Casimir bounds for spins 1 and 3/2 on a polyhedron of 4 triangles, 4 quadrilaterals and 4 pentagons

Sites 1, 4…8, 11, 12, 13, 14 have spin s = 3/2; sites 2, 3, 9, 10 have spin s = 1. H = Σ J Sᵢ·Sⱼ over 24 bonds:
J = 2 on 1–12, 1–14, 4–5, 4–7, 5–6, 5–11, 6–7, 7–8, 8–14, 11–12, 12–13, 13–14
J = 1 on 1–2, 2–3, 2–8, 3–4, 3–11, 6–9, 8–9, 9–10, 10–11, 10–13
J = −1 on 5–7, 12–14
Bound E₀, the lowest of its 8.5×10⁷ energies, by splitting H into solvable pieces.

Bounds are rounded outwards (lower ones down, upper ones up). Gaps, the slack and its shares come from the printed numbers.

If H is a sum of pieces, E₀ is at least the sum of their lowest eigenvalues. S(A) sums the spins on the sites A, so S(A)² = Σ s(s+1) + 2Σ Sᵢ·Sⱼ. Two such spins of sizes a and b, coupled to c (written a ⊗ b → c), have S(A)·S(B) = [c(c+1) − a(a+1) − b(b+1)]/2. Images are under the 4 symmetries generated by (1 4)(2 3)(5 14)(6 13)(7 12)(8 11)(9 10) and (1 6)(2 9)(3 10)(4 13)(5 12)(7 14).

Minimizing each bond, E₀ ≥ −8×1×(3/2 + 1) − 12×2×(3/2)×(3/2 + 1) − 2×1×(1 + 1) − 2×(3/2)×(3/2) = −118.5. That would need S₈·S(2,7,9,14) = −2×2.5 − 2×3.75 = −12.5, below its minimum −9.

A star is a site with some of its neighbours. A linear program shares the couplings among stars:
  0.5 S₈·S(2,7,9,14) ≥ −0.5×(3/2)×(5 + 1) = −4.5; likewise S₁₁·S(3,5,10,12)
  0.5 S₁·S(2,12,14) ≥ −0.5×(3/2)×(4 + 1) = −3.75; likewise S₄·S(3,5,7), S₆·S(5,7,9) and S₁₃·S(10,12,14)
  0.5 S₂·S(1,3,8) ≥ −0.5×1×(4 + 1) = −2.5; likewise S₃·S(2,4,11), S₉·S(6,8,10) and S₁₀·S(9,11,13)
  1.5 S₅·S(4,6,11) ≥ −1.5×(3/2)×(9/2 + 1) = −12.375; likewise S₇·S(4,6,8), S₁₂·S(1,11,13) and S₁₄·S(1,8,13)
  −S₅·S₇ ≥ −(3/2)×(3/2) = −2.25; likewise S₁₂·S₁₄
Pairs in several pieces get their full J: 2×0.5 = 1 on 1–2, 2–3, 2–8; 1.5 + 0.5 = 2 on 1–12, 1–14, 5–11 (and pairs equivalent by symmetry). So E₀ ≥ −2×4.5 − 4×3.75 − 4×2.5 − 4×12.375 − 2×2.25 = −88. Triangles such as S(1,12,14)² gain nothing. Bicliques such as S(1,8)·S(2,14) gain nothing.

S(A)², S(B)² and S(A)·S(B) commute, so mixed pieces are solvable too, bonded or not:
  −(4/15) S(1,2)·S(3,11) + (1/10) S(1,2)² + (1/10) S(3,11)² is least at 5/2 ⊗ 5/2 → 5: −(4/15)×(25/4) + (1/10)×(35/4) + (1/10)×(35/4) = 1/12 [4 images]
  (4/5) S₂·S(1,3,8) + (2/15) S(1,3,8)² is least at 1 ⊗ 3 → 2: (4/5)×(−4) + (2/15)×12 = −8/5 [4 images]
  2 S₅·S(4,6,11) + (2/15) S(4,6,11)² is least at 3/2 ⊗ 9/2 → 3: 2×(−33/4) + (2/15)×(99/4) = −66/5 [4 images]
  −(8/15) S₁·S₈ ≥ −(8/15)×(3/2)×(3/2) = −6/5; likewise S₄·S₁₁, S₆·S₈ and S₁₁·S₁₃
  −(8/15) S₁·S₁₃ ≥ −(8/15)×(3/2)×(3/2) = −6/5; likewise S₄·S₆
  −(1/15) S₂·S₃ ≥ −(1/15)×1×1 = −1/15; likewise S₉·S₁₀
  −S₅·S₇ ≥ −(3/2)×(3/2) = −9/4; likewise S₁₂·S₁₄
Pairs in several pieces get their full J: 4/5 + 1/5 = 1 on 1–2, 2–8; 4/15 − 4/15 = 0 on 1–3, 1–11, 2–11; 2×4/15 − 8/15 = 0 on 1–8, 1–13; 2×4/5 − 1/15 − 2×4/15 = 1 on 2–3 (and pairs equivalent by symmetry). Subtract the squares' s(s+1) terms, (52/15)×(15/4) + (4/3)×2 = 47/3. So E₀ ≥ 4×1/12 − 4×8/5 − 4×66/5 − 4×6/5 − 2×6/5 − 2×1/15 − 2×9/4 − 47/3 = −2591/30.

Any state's mean energy bounds E₀ from above. A collinear state with 2, 3, 5, 7, 9, 10, 12, 14 down frustrates 2–3, 9–10 and gives −12×4.5 − 2×2.25 − 8×1.5 + 2×1 = −68.5. In a coupled state Sᵢ acts as gᵢS(A) (projection theorem), with g = 1 at first. Joining A to B adds the energy K times the product S(A)·S(B), where K = Σ J gᵢgⱼ over the bonds between them:
  Align S(1,13) to 3: g = 1/2.
  Align S(2,10,12,14) to 5: g = 1/5 for s = 1 and 3/10 for s = 3/2, inner bonds −1×2.25 = −2.25.
  Align S(3,5,7,9) to 5: g = 1/5 for s = 1 and 3/10 for s = 3/2, inner bonds −1×2.25 = −2.25.
  Align S(4,6) to 3: g = 1/2.
  Align S(8,11) to 3: g = 1/2.
  S(1,13) with S(2,10,12,14), 3 ⊗ 5 → 2: product (6 − 12 − 30)/2 = −18, K = 2×1×(1/5)×(1/2) + 4×2×(3/10)×(1/2) = 1.4, energy −25.2; g scales by (12 − 18)/6 = −1 and 2.
  S(3,5,7,9) with S(4,6), 5 ⊗ 3 → 2: product (6 − 30 − 12)/2 = −18, K = 2×1×(1/5)×(1/2) + 4×2×(3/10)×(1/2) = 1.4, energy −25.2; g scales by (30 − 18)/6 = 2 and −1.
  S(1,2,10,12,13,14) with S(3…7,9), 2 ⊗ 2 → 4: product (20 − 6 − 6)/2 = 4, K = 2×1×(2/5)×(2/5) = 0.32, energy 1.28; g scales by 1/2 and 1/2.
  S(1…7,9,10,12,13,14) with S(8,11), 4 ⊗ 3 → 1: product (2 − 20 − 12)/2 = −15, K = 4×1×(1/5)×(1/2) + 4×2×(3/10)×(1/2) = 1.6, energy −24.
So E₀ ≤ −2×2.25 − 2×25.2 + 1.28 − 24 = −77.62, with S = 1.

method | certified E₀ | relative gap to −80.425
24 bonds | ≥ −118.500 | 47%
+ 98 stars | ≥ −88.000 | 9.4%
+ 4 triangles | ≥ −88.000 | 9.4%
+ 6 bicliques | ≥ −88.000 | 9.4%
22 pieces as above | ≥ −86.367 | 7.4%
best mixed pieces found on pairs, ≤ 6 connected sites, stars or bicliques (0.8 s) | ≥ −85.790 | 6.7%
SDP, ⟨O†O⟩ ≥ 0 for O linear in the spins (28 moments, <0.1 s) | ≥ −115.409 | 43%
SDP, O quadratic (1127 moments, 2 s) | ≥ −81.005 | 0.72%
collinear | ≤ −68.500 | 15%
coupled | ≤ −77.620 | 3.5%
matrix-product state (80 multiplets kept, S = 1, 2 s) | ≤ −80.425 | 0

Uncertified ⟨Sᵢ·Sⱼ⟩, averaged over images, in the matrix-product state (coupled state in brackets): −1.83 (−1.80) on 1–2, −2.69 (−2.70) on 1–12, −2.72 (−2.70) on 1–14, 0.84 (0.64) on 2–3, −1.76 (−1.50) on 2–8, 2.17 (2.25) on 5–7, −2.51 (−2.25) on 5–11. The last split's slack, −80.425 + 86.367 = 5.942, divides among its pieces by how far their means in that state (from unrounded correlations) exceed their minima:
piece | mean | minimum | share with images
0.8 S₂·S(1,3,8) + (2/15) S(1,3,8)² | −1.057 | −1.6 | 37%
2 S₅·S(4,6,11) + (2/15) S(4,6,11)² | −12.70 | −13.2 | 34%
−(4/15) S(1,2)·S(3,11) + 0.1 S(1,2)² + 0.1 S(3,11)² | 0.354 | 1/12 | 18%
−(8/15) S₁·S₈ | −1.096 | −1.2 | 7%
−S₅·S₇ | −2.167 | −2.25 | 3%
−(8/15) S₁·S₁₃ | −1.165 | −1.2 | 1%
−(1/15) S₂·S₃ | −0.056 | −1/15 | <0.5%